An infinite flat honeycomb sheet of Hg, with a cell of 9.2 bohr and model ions

The sheet has two axes of 9.2 bohr at 120°, and each cell holds Hg at ±(1/3, 2/3, 0), given as two fractions of those axes and a height z in bohr. The atoms are clamped model ions, with Z = 2, r_c = 1 for Hg. They repel as point charges, and attract an electron by −Z[erf(2r/r_c + 2) + erf(2r/r_c − 2)]/2r. Electrons, N = 4 per cell, move in all of three-dimensional space with kinetic energy p²/2 and repulsion 1/r (atomic units). Bound the ground-state energy per cell, e, in the limit of large periodic supercells. Then do the same for a second geometry (kagome sheet), with N = 6. That sheet has two axes of 11.6 bohr at 120°, and each cell holds Hg at (1/2, 0, 0), (0, 1/2, 0), (1/2, 1/2, 0), given as two fractions of those axes and a height z in bohr.

Bounds are rounded outwards (lower ones down, upper ones up). Gaps, percentages and bounds on energy differences come from the printed numbers.

From below. Replace the repulsion by erf(r/s)/r with s = 2.8, which is smaller and has a positive Fourier transform. Its energy then lies above its tangent at any reference charge (Onsager). Neutralize each ion by Gaussian clouds ∝ exp(−r²/w²), with the charges 1.1 (w = 2) + 0.9 (w = 2.2). The electrons become independent, and a cloud of charge q adds q erf(r/√(w² + s²))/r to its ion's potential, which makes it short-ranged:

r | 0.8 | 2 | 3 | 5 | 8
Hg | −0.080 | −0.42 | −0.15 | −0.017 | −0.00031

The constants per cell are −N/(s√π) = −0.8060 for the electrons' self-energy, −1.1085 for the clouds', and 0.1513 from the leftover repulsions Σqq′ erfc(d/√(w² + w′² + s²))/d between sites at distance d. They come from these pairs, at unrounded d:

pair | d | number per cell | energy
Hg–Hg | 5.312 | 3 | 0.1473
Hg–Hg | 9.200 | 6 | 0.0037
Hg–Hg | 10.62 | 3 | 0.0003
others | – | – | 2×10⁻⁶

Neumann walls can only lower the levels, so cut space at a centred slab of thickness 12. Outside it the potential exceeds −0.011, so nothing there lies below the Fermi level, −0.0647. Each screened ion's potential is negative from the walls on, so adding its mirror images lowers the potential inside and makes it periodic. Those bands are certified with 1699 cosine and plane waves, where a Schur complement for the others costs 0.00020 (partly a fixed safety margin on the levels), and on 81 k-points, where concavity in k costs 0.0051. With both allowances they sum to at least −0.7671, and the occupied ones, with all but the farthest waves' part of that complement, are:

band | parity | near k = 0 | sampled range | electrons | energy
1 | even in z | −0.272 | −0.272 to −0.198 | 2 | −0.4771
2 | even in z | −0.041 | −0.198 to −0.041 | 1.95 | −0.2812
3 | even in z | 0.023 | −0.072 to 0.023 | 0.05 | −0.0035
The energies total −0.7618. Concavity, the farthest waves and rounding take off another 0.0053.

From above. Take Bloch orbitals that vanish on the walls (1560 waves, periodic parts frozen around each of 25 k-points). Confining the electric field to the slab can only raise its energy (Thomson), which bounds the electrostatics by an Ewald sum over mirror images, whose cores only repel. The freezing damps exchange at separation r by no more than a factor 1 − (r/21)², and what lies beyond is negative and dropped.

trial state | kinetic | ions and Hartree ≤ | exchange ≤ | e ≤ | time
unpolarized | 0.7182 | −1.9103 | −0.7140 | −1.906 | 2 s

The lower bound depends on the clouds as follows, each with its own s. The sums list the three constants in the order above, and gaps are relative to the trial state's exchange energy.

clouds | s | constants + bands | e ≥ | gap to −1.906, over 0.7140 | time
points (w = 0) | 3.3 | −0.6839 − 1.3677 + 0.0518 − 0.6237 | −2.624 | 101% | 0.9 s
2 (w = 2.1) | 2.8 | −0.8060 − 1.1058 + 0.1525 − 0.7709 | −2.531 | 88% | 0.9 s
1.1 (w = 2) + 0.9 (w = 2.2) | 2.8 | −0.8060 − 1.1085 + 0.1513 − 0.7671 | −2.531 | 88% | 0.9 s

At fixed clouds, s trades two losses, measured here in the best trial state: the dropped repulsion erfc(r/s)/r, mirror images included, and the energy of the density's fluctuations about its mean.

s | dropped repulsion | fluctuations | constants + bands | e ≥
1.3 | 0.0715 | 1.09 | −1.7360 − 1.3982 + 0.0459 − 0.1176 | −3.206
2 | 0.164 | 0.543 | −1.1284 − 1.2648 + 0.0810 − 0.3381 | −2.651
2.8 | 0.306 | 0.295 | −0.8060 − 1.1085 + 0.1513 − 0.7671 | −2.531
3.5 | 0.457 | 0.192 | −0.6448 − 0.9851 + 0.2417 − 1.1993 | −2.588
4.2 | 0.629 | 0.134 | −0.5373 − 0.8787 + 0.3584 − 1.6553 | −2.713

The walls can also be moved in. The spreads are the electrons' uncertified rms z.

slab | potential outside ≥ | e ≥ (Neumann) | spread | e ≤ (Dirichlet) | spread
7 | −0.19 | −2.690 | some at the floor | −1.792 | 1.20
10 | −0.035 | −2.539 | 1.52 | −1.895 | 1.44
12 | −0.011 | −2.531 | 1.47 | −1.906 | 1.50

So −2.531 ≤ e ≤ −1.906, a gap of 0.156 per electron. Per cell it is 88% of the trial exchange energy and 33% of the upper bound's size. Narrowing the slab to 7 costs 0.159 below and 0.114 above, and there the proved floor outside, which is not sharp, limits the Fermi level. At s = 2.8 the two losses make up 49.0% and 47.2% of the gap, and the band sum's allowances 0.8%, which leaves 3.0% for the rest.

The second sheet. With s = 2.8 and the clouds 2 (w = 2.1), the pair terms include 0.1840 from 6 Hg–Hg at 5.800, 0.0012 from 6 Hg–Hg at 10.05 and 0.0002 from 9 Hg–Hg at 11.60. In a slab of 12, the floor outside is −0.016 and the bands fill to −0.114:

band | parity | near k = 0 | sampled range | electrons | energy
1 | even in z | −0.262 | −0.262 to −0.227 | 2 | −0.4850
2 | even in z | −0.114 | −0.207 to −0.114 | 2 | −0.3626
3 | even in z | −0.114 | −0.140 to −0.114 | 2 | −0.2563
The energies total −1.1039. Concavity, the farthest waves and rounding take off another 0.0082.

trial state | kinetic | ions and Hartree ≤ | exchange ≤ | e ≤ | time
unpolarized | 1.0336 | −2.8524 | −1.0666 | −2.885 | 4 s

clouds | s | constants + bands | e ≥ | gap to −2.885, over 1.0666 | time
points (w = 0) | 3.3 | −1.0258 − 2.0516 + 0.0536 − 0.8979 | −3.922 | 97% | 3 s
2 (w = 2.1) | 2.8 | −1.2090 − 1.6587 + 0.1854 − 1.1121 | −3.795 | 85% | 3 s
1.1 (w = 2) + 0.9 (w = 2.2) | 2.8 | −1.2090 − 1.6627 + 0.1839 − 1.1066 | −3.795 | 85% | 3 s

s | dropped repulsion | fluctuations | constants + bands | e ≥
1.3 | 0.101 | 1.63 | −2.6040 − 2.0884 + 0.0472 − 0.1687 | −4.814
2 | 0.232 | 0.812 | −1.6926 − 1.8909 + 0.0911 − 0.4789 | −3.972
2.8 | 0.435 | 0.438 | −1.2090 − 1.6587 + 0.1854 − 1.1121 | −3.795
3.5 | 0.651 | 0.282 | −0.9672 − 1.4749 + 0.3118 − 1.7400 | −3.871
4.2 | 0.897 | 0.194 | −0.8060 − 1.3162 + 0.4767 − 2.4038 | −4.050

slab | potential outside ≥ | e ≥ (Neumann) | spread | e ≤ (Dirichlet) | spread
7 | −0.27 | −4.322 | some at the floor | −2.712 | 1.20
10 | −0.053 | −3.808 | 1.54 | −2.868 | 1.44
12 | −0.016 | −3.795 | 1.49 | −2.885 | 1.51

So −3.795 ≤ e ≤ −2.885, a gap of 0.152 per electron. Per atom (2 in the first cell and 3 in the second), the second energy minus the first lies between −0.312 and 0.304, though the upper bounds alone differ by −0.009.